Two-sided bounds on the π ionization energies of benzocyclobutadiene

Benzocyclobutadiene, C₈H₆, has the SMILES C1=Cc2ccccc12, whose order numbers its heavy atoms. It is held planar, with these (y, z) in Å and their images under y → −y: C1 (0.68, 2.12), C3 (−0.71, 0.60), C4 (−1.45, −0.55), C5 (−0.69, −1.77). Hydrogens lie on the outer bisectors, with C–H = 1.09 Å. Ĥ is the Coulomb Hamiltonian of 8 π electrons (46 more are frozen) in 8 orbitals: π₁² π₂² π₃² π₄² of Hartree–Fock (RHF) in cc-pVDZ, and the 4 virtual π combinations closest to the STO-3G space. Its rounded integrals define a finite-basis problem, not the continuum one. Energies are in eV, with totals counted from E(RHF) = −306.358 Eh. The Fock levels are π₁ −14.37 (22% each on C3 and C8), π₂ −11.33 (23% each on C5 and C6), π₃ −9.30 (32% each on C4 and C7), π₄ −7.34, π₅ 4.73 (23% each on C1 and C2), π₆ 6.94 (30% each on C4 and C7), π₇ 8.67 (24% each on C5 and C6) and π₈ 13.48 (20% each on C3 and C8). Percentages are uncertified weights of orbitals on atoms and, below, of vectors in excitations i → a of the RHF determinant (only the largest are listed).

ψ is the lowest of 900 ¹A₁ states (in C₂v). Bound the vertical ionization energies I₁ ≤ I₂ ≤ …, counted within each symmetry, to ²B₁ and ²A₂ states of C₈H₆⁺ in the same orbitals, with trial spaces of up to n + 1 holes and n particles (1h, 2h1p, …) and sharp floors under higher levels. Bounds are rounded outwards. Widths are taken from the printed bounds; other table entries, intermediate steps and diagnostics use unrounded values.

As exceptions, the intervals for I + ε and comparisons between bounds come from the printed numbers. In the tables, the Ritz value θ₁ is an upper bound, and so is rounded up.

A converged Temple bound fixes ψ's energy at −2.6583. Counted from there, Ritz values θ_j are upper bounds on I_j. Let W be the Gram matrix of their residuals, with W₁₁ = σ₁². Let β_m be level m + 1, rounded down after an untimed diagonalization and proved by a Cholesky factorization, so that I_(m+1) ≥ β_m. If θ_m < β_m, the eigenvalues of the m×m matrix θ_j δ_jk − W_jk/√((β_m − θ_j)(β_m − θ_k)) are lower bounds on I₁ to I_m (Lehmann; Temple for m = 1).

²B₁ has 1176 states, beginning with 89% π₄ hole, 77% π₂ hole, 42% π₁ hole and 25% π₃ π₄ → π₅, and β₁ = 10.98, β₂ = 13.02 and β₃ = 13.82. The bare π₄ hole has θ = 7.344 + 2.658, and 18% of its variance is from 2h1p terms; its largest part is 8.1% π₃² π₄ → π₆². At 3h2p, θ₁ = 7.882, θ₂ = 11.246, W₁₁ = 5.432, W₂₂ = 8.221 and |W₁₂| = 0.03480. Temple gives I₁ ≥ 7.882 − 5.432/(10.98 − 7.882) ≈ 6.12. For m = 2 the diagonal is 7.882 − 5.432/5.138 = 6.82 and 11.246 − 8.221/1.774 = 6.61, and the coupling 0.03480/√(5.138×1.774) = 0.0115, so I₁ ≥ 6.61 and I₂ ≥ 6.82.
space | size | ms | θ₁ | σ₁ | I₁ ≥ (m = 1) | I₁ ≥ (m = 2) | I₁ ≥ (m = 3) | I₂ without β₁ | I₃ without β₂
1h | 3 | 3 | 10.01 | 6.81 | −37.53 | – | – | ≤ 13.99 | ≤ 17.03
2h1p | 31 | 2 | 9.44 | 6.05 | −14.16 | −205 | – | [−0.75, 12.85] | ≤ 15.10
3h2p | 207 | 4 | 7.89 | 2.33 | 6.12 | 6.61 | −33.15 | [6.96, 11.25] | [8.05, 13.56]
4h3p | 584 | 24 | 7.81 | 1.71 | 6.88 | 7.24 | 7.31 | [9.30, 11.07] | [9.81, 13.14]
5h4p | 971 | 110 | 7.738 | 0.367 | 7.696 | 7.712 | 7.715 | [10.900, 10.985] | [12.45, 13.04]
6h5p | 1139 | 170 | 7.7364 | 0.206 | 7.7233 | 7.7283 | 7.7294 | [10.960, 10.982] | [12.962, 13.030]
At 6h5p, m = 3 is 1.9 times as tight as Temple. At 3h2p, m = 3 is 23 times looser than Temple.

²A₂ has 1176 states, beginning with 86% π₃ hole, 74% π₄² → π₅, 45% π₄² → π₇ and 31% π₃ π₄ → π₆, and β₁ = 11.45, β₂ = 13.99 and β₃ = 15.16. The bare π₃ hole has θ = 9.297 + 2.658, and 21% of its variance is from 2h1p terms; its largest part is 12% π₂ π₃ π₄ → π₅ π₇. At 3h2p, Temple gives I₁ ≥ 9.494 − 2.653²/(11.45 − 9.494) ≈ 5.89.
space | size | ms | θ₁ | σ₁ | I₁ ≥ (m = 1) | I₁ ≥ (m = 2) | I₁ ≥ (m = 3)
1h | 1 | 1 | 11.96 | 7.16 | – | – | –
2h1p | 37 | 3 | 11.15 | 6.25 | −117 | −30.33 | –
3h2p | 205 | 4 | 9.50 | 2.65 | 5.89 | −1.74 | −183
4h3p | 592 | 25 | 9.39 | 1.88 | 7.68 | 8.61 | 8.77
5h4p | 969 | 100 | 9.299 | 0.475 | 9.193 | 9.250 | 9.260
6h5p | 1145 | 160 | 9.296 | 0.244 | 9.268 | 9.283 | 9.285
At 4h3p, m = 3 is 2.8 times as tight as Temple. At 3h2p, m = 3 is 53 times looser than Temple.

The best bounds, including those from β, compare with Koopmans' theorem (ε is the Fock level, as rounded) as follows, for the distinct tabulated levels enclosed to within 2 eV:
state | largest part | I | width/I | Koopmans' −ε | I + ε
1 ²B₁ | 89% π₄ hole | [7.7294, 7.7364] | 0.091% | 7.34 | [0.3894, 0.3964]
1 ²A₂ | 86% π₃ hole | [9.285, 9.296] | 0.12% | 9.30 | [−0.015, −0.004]
2 ²B₁ | 77% π₂ hole | [10.98, 10.982] | 0.018% | 11.33 | [−0.350, −0.348]
3 ²B₁ | 42% π₁ hole | [13.02, 13.030] | 0.077% | – | –